Sharing the kinetic energy among the terms of the potential −2/r + r

In the continuum in three dimensions, H = −∇² + V(r) (ħ = 1, mass ½), with V(r) = −2/r + r. Bound the lowest level E for ℓ = 0, ℓ = 4 and ℓ = 6 by splitting H into two one-term problems. Errors, in brackets, are relative to the kinetic energy.

Bounds are rounded outwards (lower ones down, upper ones up), and the scaled levels ε are rounded down. Errors come from the printed numbers.

Give each term a share x of T = −∇². The lowest level of a sum is at least the sum of the lowest levels, which by scaling are 4ε/x for −2/r and x^(1/3) ε for r. Each ε is the level for coefficients of unit size. It depends on λ, where the centrifugal term is (λ² − ¼)/r². For −1/r, ε = −1/(1 + 2λ)². Validated node counts bound ε from below in the other cases. The best shares make ⟨T⟩ equal in the pieces' own ground states. Next, λ²/r² can have its own shares y, so that a piece's kinetic part is proportional to x(−d²/dr² − 1/(4r²)) + yλ²/r², and its own λ is λ√(y/x). The best y make the pieces agree on ⟨1/r²⟩ too. Moments are uncertified, as is a piece's slack, which is its energy in the true state minus its lowest level. Errors are measured from the middle of the true level's interval.

For ℓ = 0, λ = 0.5, and the true level has 0.19484 < E < 0.19485, ⟨T⟩ ≈ 1.88 and ⟨1/r²⟩ ≈ 3.43. With ε = −0.25 and 2.3381, equal shares give −2.000 + 1.856, or E ≥ −0.15 (18%), and ⟨T⟩ ≈ 4.00 and 1.24. Shares 0.731 and 0.269 give −1.3680 + 1.5093, or E ≥ 0.141 (2.9%), with ⟨T⟩ ≈ 1.87 and 1.87, and ⟨1/r²⟩ ≈ 3.74 and 2.70. With both kinds of share:
term | x | y | own λ | ε | level | ⟨1/r²⟩ | share of slack
−2/r | 0.63 | 0.842 | 0.57804 | −0.215116 | −1.3658 | 3.48 | 42%
r | 0.37 | 0.158 | 0.32674 | 2.1391 | 1.5357 | 3.48 | 58%
This sums to E ≥ 0.169 (1.4%), so y removes 52% of the error. The radial function exp(−½r/b) has ⟨H⟩ ≈ 0.25/b² − 1/b + 3b. At b = 0.36 that is 1.9290 − 2.7778 + 1.0800, so E ≤ 0.232 (2.0%). The radial function exp(−½(r/b)^1.2) has ⟨H⟩ ≈ 0.467023/b² − 1.358185/b + 2.08988b. At b = 0.498 that is 1.88313 − 2.72728 + 1.04076, so E ≤ 0.1967 (0.099%).

For ℓ = 4, λ = 4.5, and the true level has 5.232353 < E < 5.232354, ⟨T⟩ ≈ 2.13 and ⟨1/r²⟩ ≈ 0.0888. With ε = −0.01 and 5.79442, equal shares give −0.080 + 4.599, or E ≥ 4.51 (34%), and ⟨T⟩ ≈ 0.160 and 3.07. Shares 0.137 and 0.863 give −0.29197 + 5.51671, or E ≥ 5.2247 (0.36%), with ⟨T⟩ ≈ 2.13 and 2.13, and ⟨1/r²⟩ ≈ 0.0947 and 0.0882. With both kinds of share:
term | x | y | own λ | ε | level | ⟨1/r²⟩
−2/r | 0.055 | 0.15 | 7.4315 | −0.00397401 | −0.289019 | 0.0892
r | 0.945 | 0.85 | 4.2678 | 5.62621 | 5.521112 | 0.0888
This sums to E ≥ 5.23209 (0.012%), so y removes 97% of the error. The radial function r⁴ exp(−½(r/b)^1.7) has ⟨H⟩ ≈ 3.325681/b² − 0.719846/b + 2.944027b. At b = 1.25 that is 2.128436 − 0.575877 + 3.680034, so E ≤ 5.23260 (0.012%).

For ℓ = 6, λ = 6.5, and the true level has 6.7121788 < E < 6.7121789, ⟨T⟩ ≈ 2.54 and ⟨1/r²⟩ ≈ 0.0532. With ε = −1/196 and 7.1559, equal shares give −0.041 + 5.680, or E ≥ 5.63 (43%), and ⟨T⟩ ≈ 0.0816 and 3.79. Shares 0.0896 and 0.9104 give −0.22777 + 6.93546, or E ≥ 6.7076 (0.18%), with ⟨T⟩ ≈ 2.54 and 2.54, and ⟨1/r²⟩ ≈ 0.0559 and 0.0530. With both kinds of share:
term | x | y | own λ | ε | level | ⟨1/r²⟩
−2/r | 0.034 | 0.096 | 10.922 | −0.00191621 | −0.225436 | 0.0531
r | 0.966 | 0.904 | 6.2879 | 7.01797 | 6.937514 | 0.0532
This sums to E ≥ 6.71207 (0.0043%), so y removes 98% of the error. The radial function r⁶ exp(−½(r/b)^1.7) has ⟨H⟩ ≈ 4.3059633/b² − 0.5871585/b + 3.5507672b. At b = 1.3 that is 2.5479073 − 0.4516604 + 4.6159974, so E ≤ 6.712245 (0.0026%).